6 repelling beads joined by 5 springs into a chain of 6

Classical beads a to f move in a plane. Each of the springs ab, bc, cd, de, ef has the energy r²/2, and each of the 15 pairs of beads adds 1/r, r being their distance. Springs can cross. Enclose the lowest energy E₀.

Bounds are rounded outwards (lower ones down, upper ones up), and the best c down. Gaps come from the printed bounds.

For any w > 0, 1/r ≥ m(w) − wr²/2 with m = (3/2)w^(1/3), and equality at w = 1/r³. Giving each pair a weight w leaves Σ m(w) plus a quadratic form in the positions, with the matrix Ω = L − L(w), where L is the springs' graph Laplacian and L(w) that of the weights. So Ω ⪰ 0 proves E₀ ≥ Σ m(w).

Equal weights. The degrees are 1, 2, 2, 2, 2, 1, and det(λ − L) = λ(λ − 1)(λ − 2)(λ − 3)(λ² − 4λ + 1). Its lowest nonzero root, 0.2679, must cover the eigenvalue 6w of L(w), so w = 0.04465 and E₀ ≥ 7.98.

Paths. There are 5, 4, 3, 2, 1 pairs at graph distances D = 1, 2, 3, 4, 5. Try w = c/D³. By Cauchy–Schwarz a pair's r² is at most D times the sum of r² along a shortest path, so it loads each spring there by c/D², shared equally among such paths. The loads, divided by c, are
cd: 1 + 2/4 + 3/9 + 2/16 + 1/25 = 1.9983
bc de: 1 + 2/4 + 2/9 + 2/16 + 1/25 = 1.8872
ab ef: 1 + 1/4 + 1/9 + 1/16 + 1/25 = 1.4636
Loads up to 1 keep Ω ⪰ 0, so c ≈ 0.5004. The unrounded c gives m ≈ 1.1909, 0.5954, 0.3970, 0.2977, 0.2382 and E₀ ≥ 10.36. Testing Ω directly allows c = 0.5468, for 10.67.

Free weights. E is convex in the Gram matrix of the beads, so its minimum in 5 dimensions is easy to find, and its unrounded distances give the best w, here rounded down.
pairs | D | r | w | m
ab ef | 1 | 1.121 | 0.71 | 1.3382
bc de | 1 | 1.243 | 0.52 | 1.2062
cd | 1 | 1.270 | 0.487 | 1.1801
ac df | 2 | 2.364 | 0.0757 | 0.6345
bd ce | 2 | 2.513 | 0.0629 | 0.5965
ad cf | 3 | 3.634 | 0.0208 | 0.4125
be | 3 | 3.756 | 0.0188 | 0.3989
ae bf | 4 | 4.877 | 0.00862 | 0.3076
af | 5 | 5.998 | 0.00463 | 0.2500
Ω has the diagonal 0.18, 0.68, 0.834, 0.834, 0.68, 0.18, and exact elimination finds only the positive pivots 0.180, 0.213, 0.200, 0.140, 0.006. So E₀ ≥ 10.8200. Weights of 14 digits (<0.01 s) give 10.823966, and with the best of 150 descents in 2D,
10.823966 ≤ E₀ ≤ 10.823967.

Relative to the upper bound, the gap is 26% with equal weights, 4.3% with paths, 1.4% with the best c and under 0.0001% with free weights. The relaxed optimum spans 1 dimension (numerically), with Σx² = 25.8 along its principal axis. In a ground state the form ½ Σ Ω_ij x_i·x_j of the 14-digit weights can't exceed their gap, 1×10⁻⁶. Past its lowest 2, the eigenvalues of that Ω exceed 0.14, so the squared distances from a line sum to at most 2×10⁻⁵.